Delsarte–Yudin bounds for 128 particles on the sphere S¹⁷ with the Riesz repulsion 1/r⁸

N = 128 classical particles lie on the unit sphere in ℝ¹⁸, and r is the chord between two. The energy E sums 1/r⁸ over all 8128 pairs, and E₀ is its minimum.

Bounds are rounded outwards (lower ones down, upper ones up). Gaps come from the printed bounds, and shares of the gap are rounded so that they add up.

With t = x·y = 1 − r²/2, a pair has f(t) = 1/(2 − 2t)⁴. The zonal polynomials of S¹⁷ are P₁ = t, P₂ = (18t² − 1)/17, P₃ = (20t³ − 3t)/17, P₄ = (440t⁴ − 120t² + 3)/323, … By the addition theorem, each structure factor S_k = 1 + (1/64) Σ_pairs P_k(t) is a sum of squares. For h = Σ c_k P_k,
E = 8192 c₀ − 64 h(1) + Σ_pairs (f − h) + 64 Σ_(k≥1) c_k S_k,
so E₀ ≥ 8192 c₀ − 64 h(1) if h ≤ f and c₁, c₂, … ≥ 0.

Where should h touch f? The uniform moments are ⟨t^j⟩ = 0, 1/18, 0, 1/120, … If S₁ to S_m vanished, a particle's 127 partners would have Σ t^j = 128⟨t^j⟩ − 1 = −1, 55/9, −1, 1/15, … up to j = m. Rule m, the Gauss or Radau quadrature for these sums, puts w partners at each root t of a polynomial. As f's derivatives are nonnegative, its Hermite interpolant there is an h ≤ f. Each has c_k ≥ 0, and proves E₀ ≥ 64 Σ w f. The last column is the rule's own 1 + Σ w P_(m+1)(t), which no real configuration can make negative. All entries are calculated from the unrounded t and w.
m | polynomial | t (w) | f(t) | lower bound | S_(m+1)
1 | 127t + 1 | −0.008 (127) | 0.06057 | 492 | −6.5
2 | (t + 1)(567t − 23) | −1 (5.91), 0.041 (121.09) | 0.003906, 0.07376 | 573 | −5.8
3 | 981t² + 153t − 46 | −0.308 (44.16), 0.152 (82.84) | 0.02134, 0.1210 | 701.6 | 0.51
At m = 4 the rule needs w = −0.66 at t = −1. Rule 3 has S₅ = 1.4, S₆ = 1.2, S₇ = 0.84, S₈ = 0.95, S₉ = 1.1, and nothing negative up to k = 16, so by duality those degrees add nothing.

For an explicit h of degree 3, round the nodes to −0.3, −0.3, 0.15, 0.15 (doubled where h is tangent). Calculated unrounded and shown to 5 decimals, f's divided differences are
order 0: 0.02188, 0.02188, 0.11973, 0.11973
order 1: 0.06733, 0.21744, 0.56344
order 2: 0.33357, 0.76889
order 3: 0.96737
h = 0.02188 + 0.06733(t + 0.3) + 0.33357(t + 0.3)² + 0.96737(t + 0.3)²(t − 0.15)
= 0.05904 + 0.26747t + 0.76889t² + 0.96737t³
= 0.10176 + 0.41258 P₁ + 0.72617 P₂ + 0.82226 P₃.
Here f − h = (t + 0.3)²(t − 0.15)² f⁽⁴⁾(ξ)/24 ≥ 0, h(1) = 2.06277 and E₀ ≥ 701.

The best of 167 numerical descents has, numerically, 128 inequivalent sites, with t from −0.546 to 0.283. Its verified energy gives 701.6 ≤ E₀ ≤ 717.2. Random positions average 1149.4, so the correlation energy (the amount that the upper bound saves) is 432.2. Relative to the correlation energy, the gap is 52% at degree 1, 33% at 2 and 3.6% at 3.

Of the remaining gap of 15.6, Σ (f − h) supplies 91.9% (all shares are uncertified, and from unrounded values). Here the trial's pairs are assigned to the relaxed optimum's nearest shell in t:
r | partners, relaxed | partners, trial | share of gap
1.302 | 82.8 | 82.97 | 59.7%
1.617 | 44.2 | 44.03 | 32.2%
The S_k supply 8.1%. Forbidding P_k at degree 3 adds the last column to the relative gap. A 0 means zero within the solvers' tolerance.
k | c_k | relaxed S_k | trial S_k | share of gap | loss
1 | 0.413 | 0 | 7.8×10⁻⁶ | under 0.1% | 132%
2 | 0.730 | 0 | 0.0025 | 0.8% | 48%
3 | 0.815 | 0 | 0.022 | 7.3% | 30%

No slack term can exceed the gap, so a ground state has every r ≥ 0.7 (by interval bounds on the last f − h; the trial's least is 1.197).